Four electrons in a harmonic trap with a dimple, in one dimension

Four electrons (ħ = m = 1) move in the continuum on the whole line, in the potential v(x) = 0.5x² − exp(−(x − 0.25)²/0.25). They have the softened Coulomb repulsion w(r) = 2/√(r² + 0.0625). E is the lowest singlet, and E′ the lowest triplet.

Bounds, including those on v, orbital energies and Onsager's cost, are rounded outwards (lower ones down, upper ones up). Gaps come from the printed numbers.

Cutting the line at ±6 with Neumann conditions can only lower E, and v ≥ 17.999 outside. With one, two, three or four electrons out there, their repulsion dropped and the rest bounded as below, the energy is at least 7.357 + 17.999 = 25.356, 2.702 + 2 × 17.999 = 38.700, 0.026 + 3 × 17.999 = 54.023 or 4 × 17.999 = 71.996. So a lower bound for |x| < 6 holds on the whole line, up to 25.356.

Inside the cuts, orbitals 1 to 5 have energies of at least 0.026, 1.383, 2.370, 3.398, 4.408. Dropping w gives E ≥ 2 × 0.026 + 2 × 1.383 = 2.818.

Onsager: w is positive definite, so the four electrons with countercharges 0.7, 0.8, 0.8 and 0.6 at −2, −0.5, 0.5 and 2 have energy ≥ 0, self-terms included. In place of their repulsion, v gains 0.7w(|x + 2|) + 0.8w(|x + 0.5|) + 0.8w(|x − 0.5|) + 0.6w(|x − 2|), at a cost of ½(4 + 0.7² + 0.8² + 0.8² + 0.6²)w(0) + 0.64w(1) + 1.04w(1.5) + 1.04w(2.5) + 0.42w(4) ≤ 28.168. The new levels inside the cuts give E ≥ 2 × 7.012 + 2 × 7.422 − 28.168 = 0.700, worse than dropping w.

A preliminary trial state gives E ≤ 14.01. Bazley's inequality w ≥ P[P(w + c)⁻¹P]⁻¹P − c holds for any projection P and shift c > 0. If P keeps the orbital products with energy under the cutoff 14.01 + 6c, all others stay at or above 14.01, and a finite matrix gives the bound. Projected singly, the pairs in the orbitals (1,1,2,2), even or odd under exchange, would trade means for harmonic means:
pair | number | ⟨w⟩ | 1/⟨1/(w + 0.02)⟩ − 0.02
(1,1) even | 1 | 3.830 | 2.686
(1,2) odd | 3 | 2.514 − 0.851 ≈ 1.663 | 1.358
(1,2) even | 1 | 2.514 + 0.851 ≈ 3.365 | 2.240
(2,2) even | 1 | 2.709 | 1.467
First order is about 2.818 + 3.830 + 3 × 1.663 + 3.365 + 2.709 ≈ 17.711. The cutoff 14.13 keeps 153 singlets and gives 13.764. The best trial state's main configurations in the first eight orbitals have these uncertified weights.
orbitals | energy | in that matrix's lowest state | in the best trial state
(1,1,2,4) | 2 × 0.026 + 1.383 + 3.398 = 4.833 | 0.2886 | 0.2714
(1,1,2,2) | 2 × 0.026 + 2 × 1.383 = 2.818 | 0.1953 | 0.1746
(1,1,3,3) | 2 × 0.026 + 2 × 2.370 = 4.792 | 0.1144 | 0.1026
(1,2,2,3) | 0.026 + 2 × 1.383 + 2.370 = 5.162 | 0.0745 | 0.0793
(1,1,3,5) | 2 × 0.026 + 2.370 + 4.408 = 6.830 | 0.0675 | 0.0664
(1,1,4,4) | 2 × 0.026 + 2 × 3.398 = 6.848 | 0.0601 | 0.0597
(1,2,3,4) | 0.026 + 1.383 + 2.370 + 3.398 = 7.177 | 0.0350 | 0.0412
all others | – | 0.1646 | 0.2048

Rayleigh–Ritz with walls at ±6 gives upper bounds, and gaps are relative to w's effect, 11.1.
c | cutoff | Neumann states | lower | upper | gap | time
0.02 | 14.13 | 153 | 13.76 | 13.93 | 1.5% | 0.13 s
0.7 | 18.21 | 408 | 13.823 | 13.890 | 0.60% | 0.19 s
1.5 | 23.01 | 1059 | 13.846 | 13.883 | 0.33% | 1.3 s
So 13.846 ≤ E ≤ 13.883. The trial state has ⟨Σw⟩ ≈ 8.17 and largest natural occupations 1.815, 1.488, 0.490, 0.143.

The same method encloses the other states.
state | bound without w (inside the cuts) | main orbitals and weight | lower | upper | minus E
lowest triplet | 3.805 | (1,1,2,3), 31% | 13.942 | 13.978 | [0.059, 0.132]
lowest quintet | 7.177 | (1,2,3,4), 65% | 14.7138 | 14.7226 | [0.8308, 0.8766]
The ratio of the quintet's excitation energy to the triplet's lies in [6.2, 14.9].

Other repulsions give:
w | E | E′ − E
0.2/√(r² + 0.0625) | [4.2564, 4.2647] | [0.7910, 0.8057]
0.5/√(r² + 0.0625) | [6.244, 6.271] | [0.542, 0.591]
1/√(r² + 0.0625) | [9.149, 9.208] | [0.248, 0.364]
3/√(r² + 0.0625) | [17.544, 17.573] | [0.001, 0.066]